Raising a 2-RDM bound without knowing the answer: 5 electrons in 7 orbitals of MgN at 2.10 Å

MgN, with its nuclei 2.10 Å apart along z. We keep 5 electrons in 7 delocalized ROHF/cc-pVDZ orbitals of the doublet, named by their main parts, and freeze the other 14. Filled in the mean field: 1 = px(N), 2 = σ(Mg–N). Half filled: 3 = py(N). Empty: 4 = σ*(Mg–N) − pz(Mg), 5 = py(Mg), 6 = px(Mg), 7 = σ*(Mg–N) + pz(Mg).

H = Σ h_pq E_pq + ½ Σ (pq|rs)(E_pq E_rs − δ_qr E_ps), where E_pq = a_p†a_q + b_p†b_q, and a and b annihilate up and down electrons. Our bounds are for this finite model, defined by these rounded integrals, with h_pq = h_qp, (pq|rs) = (qp|rs) = (rs|pq) and all others zero. Repulsion integrals under 3 were replaced by their mean field. All energies are in millihartree.
h11 = −2177, h22 = −1594, h33 = −2222, h44 = −1528, h55 = −1003, h66 = −1029, h77 = −1432, h16 = 228, h24 = 513, h27 = 220, h35 = 159, h47 = −439
(11|11) = 617, (11|22) = 328, (11|33) = 574, (11|44) = 355, (11|55) = 211, (11|66) = 230, (11|77) = 387, (22|22) = 316, (22|33) = 332, (22|44) = 297, (22|55) = 251, (22|66) = 253, (22|77) = 303, (33|33) = 658, (33|44) = 364, (33|55) = 217, (33|66) = 222, (33|77) = 395, (44|44) = 322, (44|55) = 228, (44|66) = 232, (44|77) = 298, (55|55) = 254, (55|66) = 225, (55|77) = 224, (66|66) = 253, (66|77) = 229, (77|77) = 327
(12|12) = 16, (13|13) = 31, (14|14) = 16, (16|16) = 29, (17|17) = 18, (23|23) = 15, (24|24) = 101, (25|25) = 38, (26|26) = 37, (27|27) = 49, (34|34) = 16, (35|35) = 18, (37|37) = 18, (45|45) = 16, (46|46) = 16, (47|47) = 67, (56|56) = 14, (57|57) = 18, (67|67) = 18
(11|16) = −98, (11|24) = −159, (11|27) = −73, (11|35) = −65, (11|47) = 132, (22|16) = −17, (22|24) = −48, (22|27) = −7, (22|35) = −12, (22|47) = 40, (33|16) = −90, (33|24) = −166, (33|27) = −78, (33|35) = −80, (33|47) = 139, (44|16) = −36, (44|24) = −53, (44|27) = −43, (44|35) = −28, (44|47) = 55, (55|16) = 3, (55|24) = 9, (55|27) = 18, (55|35) = 5, (66|16) = 4, (66|24) = 4, (66|27) = 15, (66|47) = 4, (77|16) = −38, (77|24) = −86, (77|27) = −33, (77|35) = −29, (77|47) = 74
(12|14) = −13, (12|17) = −6, (12|26) = 10, (12|46) = 4, (12|67) = 12, (13|15) = −5, (13|36) = −7, (13|56) = 4, (14|17) = 8, (14|46) = −3, (14|67) = −6, (16|24) = 36, (16|27) = 28, (16|35) = 19, (16|47) = −34, (17|26) = 10, (23|25) = 8, (23|34) = −13, (23|37) = −8, (23|45) = 3, (23|57) = 10, (24|27) = 31, (24|35) = 27, (24|47) = −73, (25|37) = 8, (25|45) = 17, (25|57) = 19, (26|46) = 17, (26|67) = 18, (27|35) = 22, (27|47) = −38, (34|37) = 9, (34|57) = −5, (35|47) = −26, (46|67) = 3

We want a good lower bound on the energy E of the lowest doublet, and will compare with a trial state only at the end. The variational 2-RDM (two-electron reduced density matrix) lower bound, or bootstrap, is a semidefinite program. Its unknowns are the one- and two-body moments (expectation values), and it minimizes ⟨H⟩ under conditions that the true state meets. The moments that it finds, the minimizer, need not be those of any state. They can be taken real, and averaged over spin rotations and the changes of orbitals' signs that leave H unchanged. For an open shell, averaging over rotations makes the program smaller but the bound weaker. We start with the sum rules ⟨N⟩ = 5, ⟨E_pq N⟩ = 5⟨E_pq⟩ and ⟨S²⟩ = ¾, and with ⟨O†O⟩ ≥ 0 for every O that removes two electrons (the P condition), adds two (Q) or moves one (G). At each step we try further conditions, going on to larger ones, up to a limit, if none gains much. We shortlist them by their results, and from that list keep the cheapest that gains at least nine tenths as much as the best.

For orbital 1, say, α1 = a1†a1, β1 = b1†b1, α1′ = 1 − α1, n1 = E11, m1 = 2 − n1, q1 = n1 − 1, S1 is its spin, and z1, s1 and d1 project on zero, single and double occupation. Numbers are computed in floating point unless they are called proved. Proved bounds are rounded outwards. Unproved energies and gains can be off by 1 in their last digit, as we round them so that they add up. Working uses the printed numbers, an expectation value given without working uses the unrounded moments, and a 0 may be a small number rounded.

Step 1. P, Q and G give −5897.522. We show a few of the moments, rounded, in units of 10⁻⁴.
moment | meaning | minimizer
m1 | holes in px(N) | 7154
n4 | electrons in orbital 4 | 4740
m2 | holes in σ(Mg–N) | 3054
m2n4 | holes in σ(Mg–N) times electrons in orbital 4 | 4175
m1n4 | holes in px(N) times electrons in orbital 4 | 3727
m1m2 | holes in px(N) times holes in σ(Mg–N) | 2786
S2·S3 | spin correlation of σ(Mg–N) and py(N) | −1112
S1·S3 | spin correlation of px(N) and py(N) | 1076
S1·S2 | spin correlation of px(N) and σ(Mg–N) | −962
E42² | a pair from σ(Mg–N) to orbital 4 | −3292
E42E53 | electrons from σ(Mg–N) to orbital 4 and from py(N) to py(Mg) | −2053
E61E42 | electrons from px(N) to px(Mg) and from σ(Mg–N) to orbital 4 | −1961

Erdahl's T1 condition is ⟨O†O + OO†⟩ ≥ 0 for any sum O of products of three annihilators. The three-body terms cancel. T2 is like T1, but for products of a creator followed by two annihilators. The negative eigenvalues of the whole T1 matrix, over spin orbitals, add up to −6591 in those units, with most weight on products of the orbitals 246 (12%), 245 (12%), 247 (11%) and 244 (8%). Those of T2 add up to −21923, led by 2†24 (8%), 2†23 (7%), 2†12 (6%) and 6†16 (3%).

To find the numbered tests, we scan thousands of simple inequalities at the minimizer, and pick a few that it breaks, favouring short ones with a large estimated gain.

(1) X = n4 + n7 − m2, the electrons in orbitals 2, 4 and 7 less 2, takes integer values, so X² ≥ X.
⟨X⟩ = ⟨n4 + n7 − m2⟩ = 4740 + 1050 − 3054 = 2736
⟨X²⟩ = ⟨m2 + n4 + n7 + 2 z2 + 2 d4 + 2 d7 − 2 m2n4 − 2 m2n7 + 2 n4n7⟩ = 3054 + 4740 + 1050 + 2(922) + 2(602) + 2(135) − 2(4175) − 2(1467) + 2(308) = 1494
⟨½X(X − 1)⟩ = ½(1494) − ½(2736) = −621, which is impossible.

(2) W = 3 S2·S3 + 2 S1·S2 vanishes unless σ(Mg–N) has an unpaired electron. If only orbital 3 has one too, W ≥ −9/4, and if only 1 has, W ≥ −3/2. If both have, W is 5/4 in the quartet and −5/4 ± ½√7 in the doublets. So, rounding down, W ≥ −(21/8) s2.
⟨(21/8) s2 + 3 S2·S3 + 2 S1·S2⟩ = (21/8)(1211) + 3(−1112) + 2(−962) ≈ −2081, which is impossible.

Braces limit O to some orbitals. Three sets in braces give the orbitals for each of O's three factors. Doublet or quartet limits O to that spin. We can ask that a few orbitals have a positive reduced density matrix, with only the electron numbers and spins that the other orbitals can complete. Its higher moments are new unknowns, shared with any other condition on those orbitals.
A condition's cost is its number of Lagrange multipliers: one for an equation or inequality, and r(r + 1)/2 for each spin block with r rows, which makes 3724 for P, Q and G. Its least eigenvalue is that of its matrix at the current minimizer, in the moments' units, with a row for each distinct product of operators. Its gain is the rise in the bound when we add it and solve again. A density matrix has a row for each allowed state. Higher moments are chosen to make the least eigenvalue as large as possible, even where kept conditions share them.
To search for good orbitals for a type of condition, we estimate the gains of many choices, solve with up to three of the most promising, and list the best. Other candidates may just take the orbitals of a numbered test. In all we solve with 17 conditions, and list 8.
condition | cost | least eigenvalue | gain
(1) alone | 1 | – | 0.880
T1 on {2,4,7} | 37 | −344 | 0.769
T2 on {2,3} | 39 | −136 | 0.085
doublet T1 on {1,3}{1,3}{3,5,6} | 55 | −174 | 1.114
density matrix of {1,2,3} | 104 | −27 | 2.065
density matrix of {2,4,7} | 104 | −23 | 1.760
T1 on {1,3}{5,6}{1,3,6} | 115 | −182 | 1.217
(2) for every choice of orbitals | 210 | – | 2.233
We keep the density matrix of {1,2,3}, and the bound rises to −5895.457.

Step 2. From here on we mostly pick moments that have changed a lot, or that a test below depends on.
moment | meaning | last minimizer | minimizer
S1·S6 | spin correlation of px(N) and px(Mg) | −486 | −602
S2·S3 | spin correlation of σ(Mg–N) and py(N) | −1112 | −778
S2·S4 | spin correlation of σ(Mg–N) and orbital 4 | −399 | −755
S3·S6 | spin correlation of py(N) and px(Mg) | −594 | −740
E42 | an electron from σ(Mg–N) to orbital 4 | −1456 | −1834

The negative eigenvalues of T1 add up to −5612, led by 247 (11%), 246 (9%), 245 (9%) and 226 (5%). Those of T2 add up to −18221, led by 2†24 (8%), 2†23 (4%), 6†16 (4%) and 5†35 (4%).

(3) The spin of px(Mg) can't pair fully with px(N) and py(N) at once. They have spin j ≤ 1, and its product with a spin ½ is at least −(j + 1)/2. So S6·(S1 + S3) ≥ −s6.
⟨s6 + S1·S6 + S3·S6⟩ = 838 + (−602) + (−740) = −504, which is impossible.

(4) While σ(Mg–N) holds one electron, the other orbitals have spin 0 or 1, to make ½ in all. Then S2·S = ½(S² + S2² − (S − S2)²) is ¾ or −¼. So S2·S ≥ −¼ s2.
⟨S2·S⟩ = ⟨¾ s2 + S1·S2 + S2·S3 + S2·S4 + S2·S5 + S2·S6 + S2·S7⟩ = ¾(1530) + (−751) + (−778) + (−755) + 147 + 144 + (−362) = −1207.5
⟨¼ s2 + S2·S⟩ = ¼(1530) + (−1207.5) = −825, which is impossible.

We solve with 14 conditions, and list 7.
condition | cost | least eigenvalue | gain
(4) for every choice of orbitals | 7 | – | 3.779
T1 on {1,3,6} | 37 | −110 | 0.424
density matrix of {1,3,6} | 104 | −18 | 1.643
(3) for every choice of orbitals | 105 | – | 1.352
T1 on {3,6}{1,3,6}{1,5,6} | 146 | −154 | 0.907
density matrices of {1,3,6}, {2,4,7} and {3,5,6} | 312 | −18 | 2.590
T2 on {2,4,7} | 423 | −74 | 0.313
We keep (4) for every choice of orbitals, and the bound rises to −5891.678.

Step 3.
moment | meaning | last minimizer | minimizer
m1q3 | holes in px(N) times excess electrons in py(N) | 2215 | 2818
S1·S5 | spin correlation of px(N) and py(Mg) | −770 | −301
S3·S4 | spin correlation of py(N) and orbital 4 | −76 | −448
E53 | an electron from py(N) to py(Mg) | 1681 | 1968
E31E65 | electrons from px(N) to py(N) and from py(Mg) to px(Mg) | −331 | −555

The negative eigenvalues of T1 add up to −5060, led by 135 (7%), 116 (7%), 136 (7%) and 335 (6%). Those of T2 add up to −16720, led by 2†24 (4%), 5†35 (3%), 6†16 (3%) and 1†24 (2%).

(5) This tests the amplitude for moving two electrons from px(N) and py(Mg) to py(N) and px(Mg) with the T1 operators u = a1b1a5, v = a1b3a6 and w = b1a3a6, writing (u,v) for ⟨u†v + vu†⟩.
(u,u) = ⟨α1β1α5 + α1′β1′α5′⟩ = ⟨½ n5 + z1 − ½ m1n5⟩ = ½(1304) + 139 − ½(1480) = 51
(v,v) = ⟨α1β3α6 + α1′β3′α6′⟩ = ⟨¼ m1 + ¼ n6 − ¼ m1q3 − ¼ m1n6 + ¼ q3n6 − ⅓ S1·S3 + ⅓ S1·S6 − ⅓ S3·S6⟩ = ¼(6932) + ¼(1075) − ¼(2818) − ¼(1390) + ¼(−31) − ⅓(1006) + ⅓(−556) − ⅓(−287) = 517
(w,w) = ⟨β1α3α6 + β1′α3′α6′⟩ = ⟨¼ m1 + ¼ n6 − ¼ m1q3 − ¼ m1n6 + ¼ q3n6 − ⅓ S1·S3 − ⅓ S1·S6 + ⅓ S3·S6⟩ = ¼(6932) + ¼(1075) − ¼(2818) − ¼(1390) + ¼(−31) − ⅓(1006) − ⅓(−556) + ⅓(−287) ≈ 696
(u,v) = ⟨a6†b3†b1a5⟩ = ⟨⅓ E31E65 + ⅙ E61E35⟩ = ⅓(−555) + ⅙(454) ≈ −109
(u,w) = ⟨−a3†a6†a5a1⟩ = ⟨−⅙ E31E65 + ⅙ E61E35⟩ = −⅙(−555) + ⅙(454) ≈ 168
(v,w) = ⟨−a1†b3†b1a3⟩ = ⟨⅔ S1·S3⟩ = ⅔(1006) ≈ 671
For O = u + v − w, (O,O) = 51 + 517 + 696 + 2(−109) − 2(168) − 2(671) = −632, which is impossible.

(6) X = m1 − q3 − n5, or 3 less the electrons in px(N), py(N) and py(Mg), takes integer values, so X² ≥ X.
⟨X⟩ = ⟨m1 − q3 − n5⟩ = 6932 − 2639 − 1304 = 2989
⟨X²⟩ = ⟨1 + m1 + n5 + 2 z1 − s3 + 2 d5 − 2 m1q3 − 2 m1n5 + 2 q3n5⟩ = 10000 + 6932 + 1304 + 2(139) − 7173 + 2(98) − 2(2818) − 2(1480) + 2(−235) = 2471
⟨½X(X − 1)⟩ = ½(2471) − ½(2989) = −259, which is impossible.

We solve with 15 conditions, and list 8.
condition | cost | least eigenvalue | gain
T1 on {1}{1,3}{5,6} | 24 | −214 | 0.821
doublet T1 on {1,3}{1,3}{3,5,6} | 55 | −314 | 1.498
density matrix of {1,3,5} | 104 | −10 | 0.743
T1 on {1,3}{1,3,5}{1,3,6} | 115 | −323 | 1.561
density matrices of {1,3,6}, {2,4,7} and {3,5,6} | 312 | −8.9 | 1.302
T2 on {2,4,7} | 423 | −44 | 0.140
density matrix of {1,3,5,6} | 847 | −9.3 | 4.355
T1 on {1,3,4,5,6} | 875 | −330 | 1.602
We keep the density matrix of {1,3,5,6}, and the bound rises to −5887.323.

Step 4.
moment | meaning | last minimizer | minimizer
d4 | orbital 4 doubly occupied | 752 | 949
q3n4 | excess electrons in py(N) times electrons in orbital 4 | 422 | 156
S3·S5 | spin correlation of py(N) and py(Mg) | −789 | −592
E21E64 | electrons from px(N) to σ(Mg–N) and from orbital 4 to px(Mg) | −743 | −899
E41E67 | electrons from px(N) to orbital 4 and from orbital 7 to px(Mg) | 78 | 163

The negative eigenvalues of T1 add up to −2292, led by 227 (9%), 226 (7%), 225 (6%) and 126 (5%). Those of T2 add up to −7835, led by 2†24 (6%), 7†27 (4%), 4†27 (3%) and 7†47 (3%).

T2′ extends T2 by letting each of its two squares add its own single annihilators, on any of the same orbitals, to O.
We solve with 19 conditions, and list 10.
condition | cost | least eigenvalue | gain
density matrices of {1,2,4}, {1,2,5}, {1,4,7} and {2,4,7} | 416 | −5.1 | 0.601
T2 on {2,4,7} | 423 | −36 | 0.086
density matrix of {1,2,3,4} | 847 | −4.5 | 1.461
T1 on {1,3,4,5,6} | 875 | 17 | 0.000
T1 on {1,2,4,6,7} | 875 | −132 | 0.903
doublet T1 on {2,4,7}{1,3,5,6}{1,3,5,6} | 1176 | −142 | 1.517
density matrices of {1,2,3,4} and {2,3,4,7} | 1694 | −5.2 | 3.942
T1 on {1,2,3,4}{1,2,3,4}{2,3,4,5,6,7} | 2599 | −103 | 0.660
T1 on {1,2,3,4,6,7} | 2695 | −146 | 1.288
T2′ on {1,6,7}†{2,4,7}{1,2,4,6,7} | 3079 | −45 | 0.147
The last addition has cut the gain of T1 on {1,3,4,5,6} from 1.602 to 0.000. We keep the density matrices of {1,2,3,4} and {2,3,4,7}, and the bound rises to −5883.381.

Step 5.
moment | meaning | last minimizer | minimizer
n4 | electrons in orbital 4 | 4542 | 3641
S1·S4 | spin correlation of px(N) and orbital 4 | −681 | −346
S3·S4 | spin correlation of py(N) and orbital 4 | −449 | −101
E53 | an electron from py(N) to py(Mg) | 1720 | 2162
E61 | an electron from px(N) to px(Mg) | 1228 | 1454

The negative eigenvalues of T1 add up to −1143, led by 335 (8%), 337 (7%), 116 (7%) and 126 (6%). Those of T2 add up to −4069, led by 5†35 (4%), 7†25 (3%), 6†16 (3%) and 6†27 (3%).

We solve with 10 conditions, and list 7.
condition | cost | least eigenvalue | gain
density matrices of {1,2,5}, {1,2,6}, {1,2,7} and {1,3,7} | 416 | −5.3 | 0.366
density matrix of {2,3,4,5} | 847 | −3.1 | 1.570
doublet T1 on {2,4,7}{1,3,5,6}{1,3,5,6} | 1176 | −85 | 0.561
T1 on {2,4,7}{3,5,6}{1,3,5,6} | 1206 | −82 | 0.471
all of T1 | 6958 | −115 | 1.672
T2′ on {1,2,3,4,7} | 10455 | −85 | 0.986
quartet T2 | 10878 | −79 | 1.705
We keep the density matrix of {2,3,4,5}, and the bound rises to −5881.811.

Step 6.
moment | meaning | last minimizer | minimizer
m1 | holes in px(N) | 6600 | 6004
q3 | excess electrons in py(N) | 2669 | 2114
s3 | py(N) singly occupied | 7055 | 7622
E32E45 | electrons from σ(Mg–N) to py(N) and from py(Mg) to orbital 4 | −815 | −541
E61E42 | electrons from px(N) to px(Mg) and from σ(Mg–N) to orbital 4 | −2181 | −2597

The negative eigenvalues of T1 add up to −820, led by 116 (10%), 227 (9%), 226 (8%) and 126 (8%). Those of T2 add up to −3170, led by 7†26 (6%), 6†16 (5%), 6†26 (5%) and 6†27 (4%).

condition | cost | least eigenvalue | gain
density matrices of {1,2,5}, {1,2,6}, {1,2,7} and {1,3,7} | 416 | −4.8 | 0.521
all of T1 | 6958 | −112 | 1.228
quartet T2 | 10878 | −82 | 1.397
We keep quartet T2, and the bound rises to −5880.414.

We stop here, as the conditions' gains have become small next to their total so far.

How much is still missing? The bound has risen by 17.108, while the sum of T2's negative eigenvalues, in units of 10⁻⁴, has gone from −21923 to −865. But that sum can't see what T2 itself misses, so a small one doesn't mean a small gap. To know, we need an upper bound.
A configuration lists the number of electrons in each orbital. The upper bound comes from a trial state, here the lowest doublet eigenvector, at −5866.894. Its main configurations, with their weights rounded down, are 2210000 65.5%, 1210010 9.1%, 1111010 7.3%, 2111000 4.9%, 2012000 4.2%, 1110011 3.2%. So the gap was 30.628 and is now 13.520, with 56% of it closed.

These six additions cost 14377. Leaving out each addition in turn would lose 0.000, 0.038, 1.376, 2.385, 1.262 and 1.397. So the density matrix of {1,2,3} could now be dropped. For comparison, P, Q and G would leave 26.115 with all of T1 at a cost of 6958, or 6.637 with all of T2′ at a cost of 74781.

For the member of the multiplet with Sz = S, which S₊ annihilates, instead of the average over rotations, P, Q and G alone would cost 10675 and leave an energy gap of 16.618.

For the conditions that we kept, the Lagrange multipliers write H as a constant plus terms with nonnegative expectation values (a sum-of-squares certificate, too long to print). Rounding them and the trial state, checking in exact arithmetic and rounding the result outwards proves −5880.415 ≤ E ≤ −5866.894.
Evaluating the certificate in the trial state shows where the remaining gap is, rounded so as to add up: 1.709 in P, 0.574 in Q, 5.360 in G, 0.222 in (4) for every choice of orbitals, 1.308 in the density matrix of {1,3,5,6}, 1.386 in the density matrices of {1,2,3,4} and {2,3,4,7}, 0.485 in the density matrix of {2,3,4,5} and 2.476 in quartet T2. The other condition has under 0.001.